A lower bound worked in full for HGeP with P–Ge–H at 105°, (4e, 4o)

The model geometry is linear, with these bond lengths in Å: Ge–P 2.00; Ge–H 1.53. From there the angle P–Ge–H is set to 105°. H is the Coulomb Hamiltonian of 4 electrons in the 4 natural orbitals of a ¹A′ CASSCF/cc-pVDZ solution, with 22 inner orbitals (17 a′, 5 a″) kept full.

Orbitals (Cs labels; main atomic weights):
1 (a″): π(Ge–P); P 3p 60%, Ge 4p 39%
2 (a′): in-plane π(Ge–P); Ge 4p 42%, P 3p 35%
3 (a′): in-plane π*(Ge–P); P 3p 59%, Ge 4p 27%
4 (a″): π*(Ge–P); Ge 4p 60%, P 3p 39%

With E_pq = Σ_σ a†_pσ a_qσ, and leaving out the constant energy of the nuclei and inner orbitals, H = Σ h_pq E_pq + ½ Σ (pq|rs)(E_pq E_rs − δ_qr E_ps). The integrals below, rounded to whole millihartrees (mEh), define this finite model, whose lower bounds say nothing about the continuum. Those not related to them by permutation symmetry are zero.
h₁₁ = −1212, h₂₂ = −1226, h₃₃ = −1097, h₄₄ = −1007, h₁₄ = −38, h₂₃ = −40
(11|11) = 335, (22|22) = 327, (33|33) = 330, (44|44) = 316, (11|22) = 285, (11|33) = 292, (11|44) = 309, (22|33) = 316, (22|44) = 293, (33|44) = 291
(12|12) = 16, (13|13) = 12, (14|14) = 84, (23|23) = 104, (24|24) = 27, (34|34) = 17
(11|14) = 36, (11|23) = 36, (12|13) = 3, (12|24) = −7, (12|34) = 15, (13|24) = 12, (13|34) = 2, (14|22) = −9, (14|23) = 68, (14|33) = 21, (14|44) = 2, (22|23) = −17, (23|33) = 16, (23|44) = −2, (24|34) = −9

Enclose its lowest singlet energy E by a trial state and a certificate short enough to check.

Energy bounds are rounded outwards (lower ones down, upper ones up), and floors on eigenvalues and the certificate's constant are rounded down. Gaps come from the printed energies.

The determinant Φ with occupations |2200⟩ has E₀ = 2h₁₁ + 2h₂₂ + (11|11) + (22|22) + 4(11|22) − 2(12|12) = −3106. These orthogonal functions have its spin:
E₃₂²Φ/2, with coupling to Φ (23|23) = 104, lies −2h₂₂ + 2h₃₃ − (22|22) + (33|33) − 4(11|22) + 4(11|33) + 2(12|12) − 2(13|13) = 297 above it
E₄₁²Φ/2, with coupling to Φ (14|14) = 84, lies −2h₁₁ + 2h₄₄ − (11|11) + (44|44) − 4(11|22) + 4(22|44) + 2(12|12) − 2(24|24) = 401 above it
E₃₂E₄₁Φ, with squared norm 4 and coupling to Φ −2(13|24) + 4(14|23) = 248
E₃₁²E₄₂²Φ/4, with coupling to Φ 0
E₄₂²Φ/2, with coupling to Φ (24|24) = 27
On Φ and these, H − E₀ has the lower triangle [0; 104, 297; 84, 0, 401; 248, 242, 242, 2008; 0, 84, 104, 248, 674; 27, 17, 16, −54, 12, 387]. The coefficients 1, −0.26, −0.16, −0.08, 0.08, −0.06 give E ≤ −3106 − 67.844/1.1288 ≤ −3166.10. Full CI, which is numerically exact, gives E ≤ −3171.625, so the correlation energy E₀ − E is 65.625 mEh.

On 4 electrons, H is a sum over pairs of K = (h + h′)/3 + v, where h and h′ act on the pair's two electrons and v is their repulsion. A singlet has on average 3 singlet and 3 triplet pairs. Each costs at least K's lowest eigenvalue for its spin (the D condition). The normalized pair 11 has 2×(−1212)/3 + 335 = −473.0, and 12 has (−1212 − 1226)/3 + 285 ± 16. Here are K's blocks, as rounded lower triangles, each with a floor on its eigenvalues that was proved by exact elimination.
Singlet 11, 14, 22, 23, 33, 44: [−473.0; 33.0, −346.7; 16.0, −9.9, −490.3; 4.2, 27.0, −42.9, −354.3; 12.0, 2.8, 104.0, 3.8, −401.3; 84.0, −15.1, 27.0, −12.7, 17.0, −355.3] ≥ −566.8
Singlet 12, 13, 24, 34: [−511.7; 25.7, −465.7; −28.7, 83.0, −424.3; 80.0, 10.3, −24.3, −393.3] ≥ −569.3
Triplet 12, 13, 24, 34: [−543.7; 19.7, −489.7; 14.7, −53.0, −478.3; −56.0, −6.3, −6.3, −427.3] ≥ −576.4
Triplet 14, 23: [−514.7; 3.0, −562.3] ≥ −562.6
So E ≥ −3×569.3 − 3×576.4 = −3437.1, a gap of 405% of the correlation energy.

Holes give the Q condition. The full shell has the Fock elements F₁₁ = −1212 + 335 + 2×285 − 16 + 2×292 − 12 + 2×309 − 84 = 783, F₂₂ = −1226 + 327 + 2×285 − 16 + 2×316 − 104 + 2×293 − 27 = 742, F₃₃ = −1097 + 330 + 2×292 − 12 + 2×316 − 104 + 2×291 − 17 = 898, F₄₄ = −1007 + 316 + 2×309 − 84 + 2×293 − 27 + 2×291 − 17 = 967, F₁₄ = 29 and F₂₃ = 33, and the energy tr(h + F) = −1152. Its 4 holes have −F for h and the same repulsion, and form 3 singlet and 3 triplet pairs.
Singlet 11, 14, 22, 23, 33, 44: [−187.0; 37.2, −190.3; 16.0, −9.9, −167.7; 4.2, 27.0, −39.6, −126.7; 12.0, 2.8, 104.0, 7.1, −268.7; 84.0, −10.8, 27.0, −12.7, 17.0, −328.7] ≥ −373.0
Singlet 12, 13, 24, 34: [−207.3; 28.0, −256.3; −25.7, 83.0, −249.7; 80.0, 13.3, −22.0, −313.7] ≥ −358.2
Triplet 12, 13, 24, 34: [−239.3; 22.0, −280.3; 11.7, −53.0, −303.7; −56.0, −9.3, −4.0, −347.7] ≥ −371.5
Triplet 14, 23: [−358.3; 3.0, −334.7] ≥ −358.8
So E ≥ −1152 − 3×373.0 − 3×371.5 = −3385.5, a gap of 326%.

Subtracting squares first does better. Let γ_pq = ⟨E_pq⟩ and Γ_pq,rs = Σ_στ ⟨a†_pσ a†_qτ a_sτ a_rσ⟩ = Γ_qp,sr = Γ_rs,pq in a real state, so that ⟨H⟩ = Σ h_pq γ_pq + ½ Σ (pr|qs) Γ_pq,rs. ‖B‖² is ⟨B†B⟩ summed over any spin components, P†_pq = a†_p↑a†_q↓ + a†_q↑a†_p↓ (one term if p = q), T†_pq creates a normalized triplet pair, and σ_pq = a†_p σ a_q with Pauli's matrices.
s₁ = ‖E₁₄ + 0.84E₂₃ + 0.42E₃₂ + 0.34E₄₁‖² = 0.1156γ₁₁ + 0.1764γ₂₂ + 0.7056γ₃₃ + γ₄₄ + 1.1156Γ₁₄,₄₁ + 0.882Γ₂₃,₃₂ + 0.68Γ₁₁,₄₄ + 1.4112Γ₁₂,₄₃ + 1.9656Γ₁₃,₄₂ + 0.7056Γ₂₂,₃₃
s₂ = ‖P†₂₂ − 0.71P†₂₃ + 0.26P†₃₃‖² = 2.0758 − 1.5041γ₂₂ − 0.5717γ₃₃ + 1.7892γ₂₃ + 0.5Γ₂₂,₂₂ + 0.5041Γ₂₃,₂₃ + 0.5041Γ₂₃,₃₂ + 0.0338Γ₃₃,₃₃ − 1.42Γ₂₂,₂₃ + 0.26Γ₂₂,₃₃ − 0.3692Γ₂₃,₃₃
s₃ = ‖P†₁₂ + 0.47P†₁₃ − 0.37P†₂₄ + 0.26P†₃₄‖² = 2.8508 − 1.2209γ₁₁ − 1.1369γ₂₂ − 0.2885γ₃₃ − 0.2045γ₄₄ + 0.4956γ₁₄ − 0.7476γ₂₃ + Γ₁₂,₁₂ + Γ₁₂,₂₁ + 0.2209Γ₁₃,₁₃ + 0.2209Γ₁₃,₃₁ + 0.1369Γ₂₄,₂₄ + 0.1369Γ₂₄,₄₂ + 0.0676Γ₃₄,₃₄ + 0.0676Γ₃₄,₄₃ + 0.94Γ₁₂,₁₃ − 0.74Γ₁₂,₂₄ + 0.94Γ₁₂,₃₁ + 0.52Γ₁₂,₃₄ − 0.74Γ₁₂,₄₂ + 0.52Γ₁₂,₄₃ − 0.3478Γ₁₃,₂₄ + 0.2444Γ₁₃,₃₄ − 0.3478Γ₁₃,₄₂ + 0.2444Γ₁₃,₄₃ − 0.1924Γ₂₄,₃₄ − 0.1924Γ₂₄,₄₃
s₄ = ‖P†₁₁ + 0.31P†₁₄ + 0.2P†₄₄ + 0.05P†₂₃‖² = 1.2372 − 1.0961γ₁₁ − 0.0025γ₂₂ − 0.0025γ₃₃ − 0.1361γ₄₄ − 0.744γ₁₄ + 0.5Γ₁₁,₁₁ + 0.0961Γ₁₄,₁₄ + 0.0961Γ₁₄,₄₁ + 0.0025Γ₂₃,₂₃ + 0.0025Γ₂₃,₃₂ + 0.02Γ₄₄,₄₄ + 0.62Γ₁₁,₁₄ + 0.1Γ₁₁,₂₃ + 0.2Γ₁₁,₄₄ + 0.031Γ₁₄,₂₃ + 0.031Γ₁₄,₃₂ + 0.124Γ₁₄,₄₄ + 0.02Γ₂₃,₄₄
s₅ = ‖T†₁₂ + 0.96T†₂₄ + 0.93T†₁₃‖² = 8.3595 − 2.79735γ₁₁ − 2.8824γ₂₂ − 1.29735γ₃₃ − 1.3824γ₄₄ + 2.88γ₁₄ − 2.79γ₂₃ + 0.5Γ₁₂,₁₂ − 0.5Γ₁₂,₂₁ + 0.43245Γ₁₃,₁₃ − 0.43245Γ₁₃,₃₁ + 0.4608Γ₂₄,₂₄ − 0.4608Γ₂₄,₄₂ + 0.93Γ₁₂,₁₃ + 0.96Γ₁₂,₂₄ − 0.93Γ₁₂,₃₁ − 0.96Γ₁₂,₄₂ + 0.8928Γ₁₃,₂₄ − 0.8928Γ₁₃,₄₂
s₆ = ‖σ₂₂ + 0.55σ₁₁‖² = 0.9075γ₁₁ + 3γ₂₂ − 0.9075Γ₁₁,₁₁ − 1.1Γ₁₂,₁₂ − 2.2Γ₁₂,₂₁ − 3Γ₂₂,₂₂
s₇ = ‖P†₂₂ + 0.34P†₃₃ + 0.3P†₁₁ + 0.14P†₄₄‖² = 1.2252 − 0.09γ₁₁ − γ₂₂ − 0.1156γ₃₃ − 0.0196γ₄₄ + 0.045Γ₁₁,₁₁ + 0.5Γ₂₂,₂₂ + 0.0578Γ₃₃,₃₃ + 0.0098Γ₄₄,₄₄ + 0.3Γ₁₁,₂₂ + 0.102Γ₁₁,₃₃ + 0.042Γ₁₁,₄₄ + 0.34Γ₂₂,₃₃ + 0.14Γ₂₂,₄₄ + 0.0476Γ₃₃,₄₄
s₈ = ‖E₂₄ + 0.8E₁₃ − 0.37E₁₂ + 0.18E₄₂‖² = 0.1693γ₂₂ + 0.64γ₃₃ + γ₄₄ − 0.592γ₂₃ + 0.1369Γ₁₂,₂₁ + 0.64Γ₁₃,₃₁ + 1.0324Γ₂₄,₄₂ − 0.1332Γ₁₂,₂₄ − 0.592Γ₁₂,₃₁ + 0.288Γ₁₂,₃₄ − 0.74Γ₁₄,₂₂ + 1.6Γ₁₄,₃₂ + 0.36Γ₂₂,₄₄
s₉ = ‖E₃₄ + 0.93E₂₁ − 0.88E₁₂ − 0.62E₄₃‖² = 0.8649γ₁₁ + 0.7744γ₂₂ + 0.3844γ₃₃ + γ₄₄ + 1.6393Γ₁₂,₂₁ + 1.3844Γ₃₄,₄₃ − 1.6368Γ₁₁,₂₂ + 2.9512Γ₁₃,₂₄ − 2.9132Γ₁₄,₂₃ − 1.24Γ₃₃,₄₄
s₁₀ = ‖P†₁₃ + 0.67P†₂₄ − 0.21P†₁₂ − 0.05P†₃₄‖² = 2.991 − 1.0441γ₁₁ − 0.493γ₂₂ − 1.0025γ₃₃ − 0.4514γ₄₄ + 0.3814γ₁₄ + 0.487γ₂₃ + 0.0441Γ₁₂,₁₂ + 0.0441Γ₁₂,₂₁ + Γ₁₃,₁₃ + Γ₁₃,₃₁ + 0.4489Γ₂₄,₂₄ + 0.4489Γ₂₄,₄₂ + 0.0025Γ₃₄,₃₄ + 0.0025Γ₃₄,₄₃ − 0.42Γ₁₂,₁₃ − 0.2814Γ₁₂,₂₄ − 0.42Γ₁₂,₃₁ + 0.021Γ₁₂,₃₄ − 0.2814Γ₁₂,₄₂ + 0.021Γ₁₂,₄₃ + 1.34Γ₁₃,₂₄ − 0.1Γ₁₃,₃₄ + 1.34Γ₁₃,₄₂ − 0.1Γ₁₃,₄₃ − 0.067Γ₂₄,₃₄ − 0.067Γ₂₄,₄₃

In ⟨H⟩ − 82s₁ − 44.7s₂ − 30s₃ − 84s₄ − 15.9s₅ − 8.9s₆ − 72s₇ − 13s₈ − 5s₉ − s₁₀, these coefficients change:
constant: −2.0758×44.7 − 2.8508×30 − 1.2372×84 − 8.3595×15.9 − 1.2252×72 − 2.991×1 ≥ −506.36
γ₁₁: −1212 − 0.1156×82 + 1.2209×30 + 1.0961×84 + 2.79735×15.9 − 0.9075×8.9 + 0.09×72 − 0.8649×5 + 1.0441×1 ≈ −1053.18
γ₂₂: −1226 − 0.1764×82 + 1.5041×44.7 + 1.1369×30 + 0.0025×84 + 2.8824×15.9 − 3×8.9 + 72 − 0.1693×13 − 0.7744×5 + 0.493×1 ≈ −1053.36
γ₃₃: −1097 − 0.7056×82 + 0.5717×44.7 + 0.2885×30 + 0.0025×84 + 1.29735×15.9 + 0.1156×72 − 0.64×13 − 0.3844×5 + 1.0025×1 ≈ −1100.73
γ₄₄: −1007 − 82 + 0.2045×30 + 0.1361×84 + 1.3824×15.9 + 0.0196×72 − 13 − 5 + 0.4514×1 ≈ −1065.59
γ₁₄: −76 − 0.4956×30 + 0.744×84 − 2.88×15.9 − 0.3814×1 ≈ −74.55
γ₂₃: −80 − 1.7892×44.7 + 0.7476×30 + 2.79×15.9 + 0.592×13 − 0.487×1 ≈ −85.98
Γ₁₁,₁₁: 167.5 − 0.5×84 + 0.9075×8.9 − 0.045×72 ≈ 130.34
Γ₁₂,₁₂: 285 − 30 − 0.5×15.9 + 1.1×8.9 − 0.0441×1 ≈ 256.8
Γ₁₂,₂₁: 16 − 30 + 0.5×15.9 + 2.2×8.9 − 0.1369×13 − 1.6393×5 − 0.0441×1 ≈ 3.51
Γ₁₃,₁₃: 292 − 0.2209×30 − 0.43245×15.9 − 1 ≈ 277.5
Γ₁₃,₃₁: 12 − 0.2209×30 + 0.43245×15.9 − 0.64×13 − 1 ≈ 2.93
Γ₁₄,₁₄: 309 − 0.0961×84 ≈ 300.93
Γ₁₄,₄₁: 84 − 1.1156×82 − 0.0961×84 ≈ −15.55
Γ₂₂,₂₂: 163.5 − 0.5×44.7 + 3×8.9 − 0.5×72 = 131.85
Γ₂₃,₂₃: 316 − 0.5041×44.7 − 0.0025×84 ≈ 293.26
Γ₂₃,₃₂: 104 − 0.882×82 − 0.5041×44.7 − 0.0025×84 ≈ 8.93
Γ₂₄,₂₄: 293 − 0.1369×30 − 0.4608×15.9 − 0.4489×1 ≈ 281.12
Γ₂₄,₄₂: 27 − 0.1369×30 + 0.4608×15.9 − 1.0324×13 − 0.4489×1 ≈ 16.35
Γ₃₃,₃₃: 165 − 0.0338×44.7 − 0.0578×72 ≈ 159.33
Γ₃₄,₃₄: 291 − 0.0676×30 − 0.0025×1 ≈ 288.97
Γ₃₄,₄₃: 17 − 0.0676×30 − 1.3844×5 − 0.0025×1 ≈ 8.05
Γ₄₄,₄₄: 158 − 0.02×84 − 0.0098×72 ≈ 155.61
Γ₁₁,₁₄: 72 − 0.62×84 = 19.92
Γ₁₁,₂₂: 16 − 0.3×72 + 1.6368×5 ≈ 2.58
Γ₁₁,₂₃: 6 − 0.1×84 = −2.4
Γ₁₁,₃₃: 12 − 0.102×72 ≈ 4.66
Γ₁₁,₄₄: 84 − 0.68×82 − 0.2×84 − 0.042×72 ≈ 8.42
Γ₁₂,₁₃: 72 − 0.94×30 − 0.93×15.9 + 0.42×1 ≈ 29.43
Γ₁₂,₂₄: −14 + 0.74×30 − 0.96×15.9 + 0.1332×13 + 0.2814×1 ≈ −5.05
Γ₁₂,₃₁: 6 − 0.94×30 + 0.93×15.9 + 0.592×13 + 0.42×1 ≈ 0.7
Γ₁₂,₃₄: 24 − 0.52×30 − 0.288×13 − 0.021×1 ≈ 4.64
Γ₁₂,₄₂: −18 + 0.74×30 + 0.96×15.9 + 0.2814×1 ≈ 19.75
Γ₁₂,₄₃: 136 − 1.4112×82 − 0.52×30 − 0.021×1 ≈ 4.66
Γ₁₃,₂₄: 30 + 0.3478×30 − 0.8928×15.9 − 2.9512×5 − 1.34×1 ≈ 10.14
Γ₁₃,₃₄: 4 − 0.2444×30 + 0.1×1 ≈ −3.23
Γ₁₃,₄₂: 136 − 1.9656×82 + 0.3478×30 + 0.8928×15.9 − 1.34×1 ≈ −1.89
Γ₁₃,₄₃: 42 − 0.2444×30 + 0.1×1 ≈ 34.77
Γ₁₄,₂₂: −14 + 0.74×13 = −4.38
Γ₁₄,₂₃: 30 − 0.031×84 + 2.9132×5 ≈ 41.96
Γ₁₄,₃₂: 24 − 0.031×84 − 1.6×13 ≈ 0.6
Γ₁₄,₄₄: 4 − 0.124×84 ≈ −6.42
Γ₂₂,₂₃: −34 + 1.42×44.7 ≈ 29.47
Γ₂₂,₃₃: 104 − 0.7056×82 − 0.26×44.7 − 0.34×72 ≈ 10.04
Γ₂₂,₄₄: 27 − 0.14×72 − 0.36×13 = 12.24
Γ₂₃,₃₃: 32 + 0.3692×44.7 ≈ 48.5
Γ₂₃,₄₄: −18 − 0.02×84 = −19.68
Γ₂₄,₃₄: −4 + 0.1924×30 + 0.067×1 ≈ 1.84
Γ₂₄,₄₃: −18 + 0.1924×30 + 0.067×1 ≈ −12.16
Γ₃₃,₄₄: 17 − 0.0476×72 + 1.24×5 ≈ 19.77
Sharing each, unrounded, among its equal moments gives new integrals, and a new K.
Singlet 11, 14, 22, 23, 33, 44: [−441.45; −3.48, −420.88; 2.58, −3.10, −438.54; −1.70, 21.28, 0.58, −415.84; 4.66, 2.83, 10.04, 14.03, −415.16; 8.42, −22.11, 12.24, −13.92, 19.77, −399.16] ≥ −443.17
Singlet 12, 13, 24, 34: [−441.88; 0.74, −437.54; −5.08, 4.13, −408.85; 4.65, 3.34, −19.49, −425.09] ≥ −443.11
Triplet 12, 13, 24, 34: [−448.89; 0.04, −443.40; 0.03, 6.02, −441.55; −0.01, −6.58, −7.33, −441.18] ≥ −449.00
Triplet 14, 23: [−389.78; 20.68, −433.71] ≥ −441.92
So E ≥ −506.36 − 3×443.17 − 3×449.00 = −3182.87, a gap of 17%, and with the short trial state −3182.87 ≤ E ≤ −3166.10.

What each square buys, with the weights optimized afresh each time:
square | E ≥ with those up to it | E ≥ with all but it
s₁ | −3314.7 | −3339.5
s₂ | −3268.6 | −3261.3
s₃ | −3248.9 | −3234.6
s₄ | −3229.9 | −3227.4
s₅ | −3218.9 | −3204.6
s₆ | −3212.4 | −3212.3
s₇ | −3198.2 | −3208.5
s₈ | −3192.1 | −3193.8
s₉ | −3182.5 | −3192.1
s₁₀ | −3182.3 | −3182.5

A semidefinite program over all squares of aa, a†a† and a†a (DQG) certifies −3175.87 (a gap of 6.5%, in 0.01 s). Adding T1 and T2′, the sums of two squares of cubic operators whose three-electron terms cancel, gives −3172.080 (a gap of 0.69%, in 0.04 s).